Combining N-representability conditions on a budget: 5 electrons in 6 orbitals of NaC at 2.05 Å

NaC, with its nuclei 2.05 Å apart along z. We keep 5 electrons in 6 atom-centred combinations of ROHF/cc-pVDZ orbitals of the quartet, and freeze the other 12. They are 1 = sp(Na→C), 2 = s(C), 3 = pz(C), 4 = px(C), 5 = py(C), 6 = py(Na).

H = Σ h_pq E_pq + ½ Σ (pq|rs)(E_pq E_rs − δ_qr E_ps), where E_pq = a_p†a_q + b_p†b_q, and a and b annihilate up and down electrons. Our bounds are for this finite model, defined by these rounded integrals, with h_pq = h_qp, (pq|rs) = (qp|rs) = (rs|pq) and all others zero. All energies are in millihartree.
h11 = −1074, h22 = −2503, h33 = −2087, h44 = −2041, h55 = −2096, h66 = −764, h12 = −268, h13 = −10, h23 = −15, h56 = −60
(11|11) = 208, (11|22) = 244, (11|33) = 230, (11|44) = 237, (11|55) = 237, (11|66) = 169, (22|22) = 608, (22|33) = 523, (22|44) = 519, (22|55) = 542, (22|66) = 170, (33|33) = 535, (33|44) = 460, (33|55) = 479, (33|66) = 160, (44|44) = 498, (44|55) = 466, (44|66) = 164, (55|55) = 539, (55|66) = 168, (66|66) = 172
(12|12) = 6, (13|13) = 13, (14|14) = 18, (15|15) = 11, (16|16) = 31, (23|23) = 93, (24|24) = 96, (25|25) = 105, (26|26) = 2, (34|34) = 27, (35|35) = 29, (36|36) = 1, (45|45) = 26, (46|46) = 1, (56|56) = 4
(11|12) = 12, (11|13) = −14, (11|23) = −14, (11|56) = 10, (22|12) = 31, (22|13) = 3, (22|23) = −37, (22|56) = 2, (33|12) = 31, (33|13) = 17, (33|23) = 28, (33|56) = 2, (44|12) = 30, (44|13) = 6, (44|56) = 4, (55|12) = 31, (55|13) = 8, (55|23) = 2, (55|56) = 4, (66|12) = 2, (66|13) = −13, (66|23) = −10, (66|56) = 3
(12|13) = −1, (12|23) = 1, (12|56) = 2, (13|23) = 20, (13|56) = −2, (14|24) = 22, (14|34) = 2, (15|16) = 12, (15|25) = 20, (15|35) = 3, (15|36) = −2, (16|25) = 17, (16|26) = −5, (16|36) = −4, (23|56) = −3, (24|34) = 10, (25|26) = −5, (25|35) = 12, (25|36) = −4, (26|35) = −2, (26|36) = 1, (45|46) = 1

What is the best lower bound on the energy E of the lowest quartet that we can find, if the conditions that we add to P, Q and G may cost 1500 in all? The variational 2-RDM (two-electron reduced density matrix) lower bound, or bootstrap, is a semidefinite program. Its unknowns are the one- and two-body moments (expectation values), and it minimizes ⟨H⟩ under conditions that the true state meets. The moments that it finds, the minimizer, need not be those of any state. They can be taken real, and averaged over spin rotations and the changes of orbitals' signs that leave H unchanged. For an open shell, averaging over rotations makes the program smaller but the bound weaker. We start with the sum rules ⟨N⟩ = 5, ⟨E_pq N⟩ = 5⟨E_pq⟩ and ⟨S²⟩ = 15/4, and with ⟨O†O⟩ ≥ 0 for every O that removes two electrons (the P condition), adds two (Q) or moves one (G).

For orbital 1, say, α1 = a1†a1, β1 = b1†b1, α1′ = 1 − α1, n1 = E11, m1 = 2 − n1, q1 = n1 − 1, S1 is its spin, and s1 projects on single occupation. A configuration lists the number of electrons in each orbital. The upper bound comes from a truncated configuration-interaction (CI) trial state, here CI in the configurations 021110, 111110, 021101, 120110, 201110, 111101, 210110, 001121, 012110, 012101, 201101 and 120101, at −6599.725. Its main configurations, with their weights rounded down, are 021110 61.7%, 111110 26.8%, 021101 6.2%, 120110 1.7%, 201110 1.6%, 111101 1.3%. We build several such states with the help of full CI, which is affordable here, and pick one with a small error. Full CI also guides the search, by showing how much is left to gain. Numbers are computed in floating point unless they are called proved. Proved bounds are rounded outwards. Unproved energies and gains can be off by 1 in their last digit, as we round them so that they add up. Working uses the printed numbers, an expectation value given without working uses the unrounded moments, and a 0 may be a small number rounded.

P, Q and G give −6603.147, which leaves a gap of 3.422. We show a few of the moments, rounded, in units of 10⁻⁴. We mostly pick ones that differ a lot from the trial state's, or that a test below depends on.
moment | meaning | trial state | minimizer
n6 | electrons in py(Na) | 786 | 956
m2n6 | holes in s(C) times electrons in py(Na) | 166 | 238
S1·S2 | spin correlation of sp(Na→C) and s(C) | −2088 | −2164
S2·S4 | spin correlation of s(C) and px(C) | 185 | 285
S4·S6 | spin correlation of px(C) and py(Na) | 196 | 235
E65 | an electron from py(C) to py(Na) | 2628 | 2802
E52² | a pair from s(C) to py(C) | −140 | −320
Against the trial state, the minimizer changes the terms of H that move no electrons by +2.86. Among the others, it saves most on moving a pair from s(C) to py(C) (−1.89), then an electron from py(C) to py(Na) (−1.65), then an electron from s(C) to pz(C) (−1.36).

Erdahl's T1 condition is ⟨O†O + OO†⟩ ≥ 0 for any sum O of products of three annihilators. The three-body terms cancel. T2 is like T1, but for products of a creator followed by two annihilators. The negative eigenvalues of the whole T1 matrix, over spin orbitals, add up to −608 in those units, with most weight on products of the orbitals 124 (11%), 125 (8%), 255 (8%) and 123 (7%). Those of T2 add up to −2974, led by 2†12 (5%), 2†25 (4%), 2†24 (4%) and 2†23 (3%).

To find the numbered tests, we scan thousands of simple inequalities at the minimizer, and pick a few that it breaks, favouring short ones with a large estimated gain.

(1) While px(C) holds one electron, the other orbitals have spin 1 or 2, to make 3/2 in all. Then S4·S = ½(S² + S4² − (S − S4)²) is 5/4 or −¾. So S4·S ≤ (5/4) s4.
⟨S4·S⟩ = ⟨¾ s4 + S1·S4 + S2·S4 + S3·S4 + S4·S5 + S4·S6⟩ = ¾(9977) + (−199) + 285 + 2435 + 2274 + 235 ≈ 12513
⟨(5/4) s4 − S4·S⟩ = (5/4)(9977) − 12513 ≈ −42, which is impossible. The trial state gives 11.9. Mixing in 42/53.9 ≈ 78% of the trial state would repair it, so alone it can close at most that much of the gap.

(2) X = α1 + α6 + β6 − α2′ takes integer values, so X(X − 1) ≥ 0.
⟨½X(X − 1)⟩ = ⟨α2′ − α1α2′ + α1α6 + α1β6 − α2′α6 − α2′β6 + α6β6⟩ = 1658 − 1625 + 41 + 33 − 64 − 54 + 0 = −11, which is impossible. The trial state gives 16.

(3) This tests the amplitude for moving an electron from pz(C) to sp(Na→C) with the T1 operators u = a1a2b4, v = a2b3a4 and w = a1b2a4, writing (u,v) for ⟨u†v + vu†⟩.
(u,u) = ⟨α1α2β4 + α1′α2′β4′⟩ = ⟨α2′ − α1α2′ + α1β4 − α2′β4⟩ = 1658 − 1625 + 938 − 925 = 46
(v,v) = ⟨α2β3α4 + α2′β3′α4′⟩ = ⟨α2′ − α2′β3 − α2′α4 + β3α4⟩ = 1658 − 886 − 735 + 1630 = 1667
(w,w) = ⟨α1β2α4 + α1′β2′α4′⟩ = ⟨β2′ − α1β2′ + α1α4 − β2′α4⟩ = 1658 − 182 + 806 − 925 = 1357
(u,v) = ⟨a1†b4†b3a4⟩ = 258
(u,w) = ⟨−a2†b4†b2a4⟩ = 190
(v,w) = ⟨a1†b2†b3a2⟩ = 131
For O = 19u − 3v − 2w, (O,O) = 361(46) + 9(1667) + 4(1357) − 114(258) − 76(190) + 12(131) = −5243, which is impossible. The trial state gives 4606.

(4) W = 5 S1·S2 − 3 S2·S4 vanishes unless s(C) has an unpaired electron. If only orbital 1 has one too, W ≥ −15/4, and if only 4 has, W ≥ −¾. If both have, W is ½ in the quartet and −4 or 3 in the doublets. So W ≥ −4 s2.
⟨4 s2 + 5 S1·S2 − 3 S2·S4⟩ = 4(2890) + 5(−2164) − 3(285) = −115, which is impossible. The trial state gives 395.

T2′ extends T2 by letting each of its two squares add its own single annihilators, on any of the same orbitals, to O. Braces limit O to some orbitals. Three sets in braces give the orbitals for each of O's three factors. We can ask that a few orbitals have a positive reduced density matrix, with only the electron numbers and spins that the other orbitals can complete. Its higher moments are new unknowns, shared with any other condition on those orbitals.
A condition's cost is its number of Lagrange multipliers: one for an equation or inequality, and r(r + 1)/2 for each spin block with r rows, which makes 2034 for P, Q and G. Its least eigenvalue is that of its matrix at the current minimizer, in the moments' units, with a row for each distinct product of operators. Its gain is the rise in the bound when we add it and solve again. A density matrix has a row for each allowed state. Higher moments are chosen to make the least eigenvalue as large as possible, even where kept conditions share them.
These are the candidates, each tried on its own. Some come from the tests. The others are of types drawn at random, with any orbitals picked from many choices for a large estimated gain, at this minimizer or at the one with another candidate added.
condition | cost | least eigenvalue | gain
(a) (1) alone | 1 | – | 0.081
(b) density matrix of {1,2,4} | 76 | −7.4 | 1.105
(c) T2′ on {1,2} | 81 | −7.2 | 0.053
(d) T2′ on {1,2}†{4}{1,2} | 115 | −62 | 0.849
(e) T2′ on {1,2,3}†{1,2}{2,3} | 423 | −51 | 0.859
(f) T2 on {1,2,3,5,6}†{4}{1,2,5} | 585 | −65 | 1.146
(g) T2′ on {1,2,4} | 606 | −62 | 0.905
(h) T2 on {1,2,3,5,6}†{3,5}{2,3,5} | 940 | −21 | 0.250

Do the gains add? We try some pairs.
conditions | cost | sum of their gains | gain together
(a) and (c) | 82 | 0.134 | 0.120
(a) and (e) | 424 | 0.940 | 0.919
(b) and (d) | 191 | 1.954 | 1.105
(b) and (f) | 661 | 2.251 | 1.300
(b) and (h) | 1016 | 1.355 | 1.349
(c) and (f) | 666 | 1.199 | 1.146
(d) and (f) | 700 | 1.995 | 1.146
(d) and (g) | 721 | 1.754 | 0.905
(e) and (f) | 1008 | 2.005 | 1.600
(e) and (h) | 1363 | 1.109 | 1.064
(f) and (h) | 1525 | 1.396 | 1.431
(g) and (h) | 1546 | 1.155 | 1.159
Of these pairs, (b) and (f) overlap most, by 0.951. (f) and (h) help each other most, by 0.035.

These are all the combinations that fit the budget and leave no room for another candidate.
conditions | cost | sum of their gains | gain together
(a), (b), (c), (d), (e) and (f) | 1281 | 4.093 | 1.714
(a), (b), (c), (d), (e) and (g) | 1302 | 3.852 | 1.523
(a), (b), (c), (d), (f) and (g) | 1464 | 4.139 | 1.300
(a), (b), (c), (d) and (h) | 1213 | 2.338 | 1.349
(a), (b), (e) and (h) | 1440 | 2.295 | 1.733
(a), (c), (e) and (h) | 1445 | 1.243 | 1.137
(a), (d), (e) and (h) | 1479 | 2.039 | 1.555
We keep (a), (b), (e) and (h). Adding up the separate gains would have chosen (a), (b), (c), (d), (f) and (g), and lost 0.433.

The gap is now 1.689. What is still wrong with the minimizer?
moment | meaning | trial state | minimizer
n6 | electrons in py(Na) | 786 | 876
q3 | excess electrons in pz(C) | −169 | −231
s5 | py(C) singly occupied | 9214 | 9158
S2·S5 | spin correlation of s(C) and py(C) | 190 | 218
E32 | an electron from s(C) to pz(C) | 786 | 800
Against the trial state, the minimizer changes the terms of H that move no electrons by +2.17. Among the others, it saves most on moving an electron from s(C) to pz(C) (−1.15), then an electron from py(C) to py(Na) (−0.99), then a pair from s(C) to py(C) (−0.72).

The negative eigenvalues of T1 add up to −251, led by 125 (11%), 122 (8%), 345 (8%) and 245 (7%). Those of T2 add up to −1117, led by 5†12 (4%), 2†25 (3%), 1†12 (3%) and 2†55 (3%).

(5) Let T = S3 + S5 + S6, the spin of pz(C), py(C) and py(Na), and R = S − T. They must couple to spin 3/2, so T·S = ½(S² + T² − R²) is 0 if T² = 0, and otherwise has these ranges: T² = ¾, −¾ to 5/4; T² = 2, −3/2 to 5/2; T² = 15/4, −9/4 to 15/4. So 1 + 2 T² − 2 T·S ≥ 0.
⟨T·R⟩ = ⟨S1·S3 + S2·S3 + S3·S4 + S1·S5 + S2·S5 + S4·S5 + S1·S6 + S2·S6 + S4·S6⟩ = −121 + 123 + 2438 + (−159) + 218 + 2296 + 12 + (−9) + 219 = 5017
With T·S = T² + T·R, ⟨1 + 2 T² − 2 T·S⟩ = ⟨1 − 2 T·R⟩ = 10000 − 2(5017) = −34, which is impossible. The trial state gives 32.

(6) The spin of px(C) can couple to py(C) only while that holds one electron, and S4·S5 is −¾ in a singlet and ¼ in a triplet. So S4·S5 ≤ ¼ s5.
⟨¼ s5 − S4·S5⟩ = ¼(9158) − 2296 = −6.5, which is impossible. The trial state gives 0.

Leaving out each addition in turn would lose 0.000, 0.596, 0.384 and 0.210. So (1) could now be dropped. For comparison, P, Q and G would leave 1.101 with all of T1 at a cost of 2695, or 0.451 with all of T2′ at a cost of 30201.

For the member of the multiplet with Sz = S, which S₊ annihilates, instead of the average over rotations, P, Q and G alone would cost 5772 and leave an energy gap of 0.293.

For the conditions that we kept, the Lagrange multipliers write H as a constant plus terms with nonnegative expectation values (a sum-of-squares certificate, too long to print). Rounding them and the trial state, checking in exact arithmetic and rounding the result outwards proves −6601.414 ≤ E ≤ −6599.724.
Evaluating the certificate in the trial state shows where the remaining gap is, rounded so as to add up: 0.185 in P, 0.216 in Q, 0.799 in G, 0.031 in the density matrix of {1,2,4}, 0.257 in T2′ on {1,2,3}†{1,2}{2,3} and 0.201 in T2 on {1,2,3,5,6}†{3,5}{2,3,5}. The other condition has under 0.001. Full CI gives −6600.015, so 0.290 of the gap is the trial state's own error.